Building a superpotential for a linear potential with a Yukawa centre, one function at a time

In the continuum in three dimensions, H = −∇² + V(r) (ħ = 1, mass ½), with V(r) = r − e^(−2r)/r. Bound the lowest level E with ℓ = 0 and with ℓ = 1 by factorizing H. Errors are relative to the kinetic energy.

Bounds are rounded outwards (lower ones down, upper ones up). Errors come from the printed numbers, unless stated otherwise.

For ℓ = 0 and any φ(r), let A = d/dr − 1/r + φ. On reduced radial functions H = A†A + L, where L = V + φ′ + 2φ/r − φ², so E ≥ inf L (Barta), as A†A ≥ 0. If the solution of Au = 0 has a finite norm and energy, it gives the upper bound ⟨L⟩. Maximizing inf L is a convex problem. Of 32 candidate terms, each step adds the one that does best and can be rounded and proved in interval arithmetic, with near ties going to the shorter formula. A few of the others, picked by rank, are compared with it, using unrounded and uncertified optima. The tables give each step's bounds, L at a few radii, and the time to round and prove the lower bound. Errors are measured from the middle of the node count's interval.

1. Alone, √(0.5 + r) leaves an error of 13%. Using a constant instead would make it 2.9 times as large, and using 1/(5 + r) instead would make it 4.0 times as large. With φ = 0.71√(0.5 + r), L = −0.25205 + 0.4959r + 1.42√(0.5 + r)/r + 0.355/√(0.5 + r) − e^(−2r)/r ≥ 2.046, tightest at r ≈ 1.6. Here u = r exp(−71(0.5 + r)^(3/2)/150).
2. Adding r e^(−r) removes 87% of the error. That gain would be 95% as large with r/(1 + r²), 12% with e^(−2r) and 4.2% with a constant. With φ = 0.806√(0.5 + r) − 0.503r e^(−r), L = −0.324818 + 0.350364r + 1.612√(0.5 + r)/r + 0.403/√(0.5 + r) + 0.810836r√(0.5 + r)e^(−r) − 1.509e^(−r) + 0.503r e^(−r) − e^(−2r)/r − 0.253009r²e^(−2r) ≥ 2.154, tightest at r ≈ 0.94 and 2.4. Here u = r exp(−403(0.5 + r)^(3/2)/750 − 0.503e^(−r) − 0.503r e^(−r)).
3. Adding a constant removes 71% of the error. That gain would be about as large with e^(−0.2r), 89% with r/(25 + r²) and under 1% with 1/r. With φ = 0.848√(0.5 + r) − 0.407r e^(−r) − 0.0996, L = −0.1992/r − 0.36947216 + 0.280896r + 1.696√(0.5 + r)/r + 0.1689216√(0.5 + r) + 0.424/√(0.5 + r) + 0.690272r√(0.5 + r)e^(−r) − 1.221e^(−r) + 0.3259256r e^(−r) − e^(−2r)/r − 0.165649r²e^(−2r) ≥ 2.1654, tightest at r ≈ 0.82 and 2.2.
4. Adding 1/(0.5 + r) removes 50% of the error. That gain would be 91% as large with e^(−2r). With φ = 0.92√(0.5 + r) − 0.305r e^(−r) − 0.267 + 0.0597/(0.5 + r), φ′ = 0.46/√(0.5 + r) + 0.305(r − 1)e^(−r) − 0.2388/(1 + 2r)² and L ≥ 2.1677, tightest at r ≈ 0.20, 0.68 and 1.9.
5. Adding r e^(−0.5r) removes 68% of the error. That gain would be 98% as large with r e^(−0.04r²). With φ = √(0.5 + r) − 0.211r e^(−r) − 0.4 + 0.1022/(0.5 + r) − 0.0442r e^(−0.5r), φ′ = 0.5/√(0.5 + r) + 0.211(r − 1)e^(−r) − 0.4088/(1 + 2r)² + 0.0221(r − 2)e^(−0.5r) and L ≥ 2.16926, tightest at r ≈ 1.1 and 2.2.

A validated node count gives 2.17001023 < E < 2.17001024, with a kinetic energy near 0.930.
step | lower | error | upper | error | L(0.2) | L(0.74) | L(1.4) | L(2.1) | L(4) | time
1 | 2.046 | 13% | 2.1749 | 0.53% | 2.860 | 2.263 | 2.054 | 2.093 | 2.652 | 10 ms
2 | 2.154 | 1.7% | 2.17029 | 0.030% | 2.570 | 2.159 | 2.159 | 2.156 | 2.255 | 20 ms
3 | 2.1654 | 0.50% | 2.170043 | 0.0035% | 2.2259 | 2.1658 | 2.1685 | 2.1656 | 2.2698 | 50 ms
4 | 2.1677 | 0.25% | 2.170043 | 0.0035% | 2.1678 | 2.1680 | 2.1687 | 2.1682 | 2.2609 | 80 ms
5 | 2.16926 | 0.081% | 2.1700121 | 0.00020% | 2.17264 | 2.16995 | 2.16948 | 2.16930 | 2.1947 | 90 ms

Refitting without one term multiplies the final unrounded error by 45 (√(0.5 + r)), 45 (r e^(−r)), 8.9 (a constant), 6.4 (1/(0.5 + r)) and 3.1 (r e^(−0.5r)). At step 5 the dual optimum (uncertified), the lowest-energy distribution that these terms can't rule out, puts probabilities 0.062, 0.591 and 0.347 at r ≈ 0.283, 1.04 and 2.31. Its ⟨r⟩ ≈ 1.43 and ⟨V⟩ ≈ 1.24 compare with the true 1.44 and 1.24.

For ℓ = 1, L = V + φ′ + 4φ/r − φ².

1. Alone, √(0.5 + r) leaves an error of 13%. Using a constant instead would make it 2.4 times as large, and using 1/(10 + r) instead would make it 3.0 times as large. With φ = 0.65√(0.5 + r), L = −0.21125 + 0.5775r + 2.6√(0.5 + r)/r + 0.325/√(0.5 + r) − e^(−2r)/r ≥ 3.19, tightest at r ≈ 2.1. Here u = r² exp(−13(0.5 + r)^(3/2)/30).
2. Adding r e^(−r) removes 90% of the error. That gain would be 98% as large with r/(1 + r²). With φ = 0.75√(0.5 + r) − 0.733r e^(−r), L = −0.28125 + 0.4375r + 3√(0.5 + r)/r + 0.375/√(0.5 + r) + 1.0995r√(0.5 + r)e^(−r) − 3.665e^(−r) + 0.733r e^(−r) − e^(−2r)/r − 0.537289r²e^(−2r) ≥ 3.321, tightest at r ≈ 1.3 and 2.7. Here u = r² exp(−0.5(0.5 + r)^(3/2) − 0.733e^(−r) − 0.733r e^(−r)).
3. Adding r/(100 + r²) removes 75% of the error. That gain would be 94% as large with r e^(−0.01r²). With φ = 0.354√(0.5 + r) − 0.135r e^(−r) + 23.97r/(100 + r²), φ′ = 0.177/√(0.5 + r) + 0.135(r − 1)e^(−r) − 23.97(10 + r)(r − 10)/(100 + r²)² and L ≥ 3.3318, tightest at r ≈ 1.5 and 3.0.

A validated node count gives 3.3353358 < E < 3.3353359, with a kinetic energy near 1.15.
step | lower | error | upper | error | L(0.6) | L(1.4) | L(2.1) | L(3) | L(5) | time
1 | 3.19 | 13% | 3.348 | 1.1% | 4.49 | 3.35 | 3.19 | 3.32 | 4.03 | 10 ms
2 | 3.321 | 1.2% | 3.33576 | 0.037% | 3.632 | 3.322 | 3.327 | 3.324 | 3.560 | 40 ms
3 | 3.3318 | 0.31% | 3.335372 | 0.0031% | 3.3874 | 3.3321 | 3.3337 | 3.3318 | 3.437 | 80 ms

At step 2 the dual optimum (uncertified), the lowest-energy distribution that these terms can't rule out, puts probabilities 0.39 and 0.61 at r ≈ 1.32 and 2.76. Its ⟨r⟩ ≈ 2.20 and ⟨V⟩ ≈ 2.18 compare with the true 2.21 and 2.19.

These factorizations alone put the excitation energy between 1.1617 and 1.1662.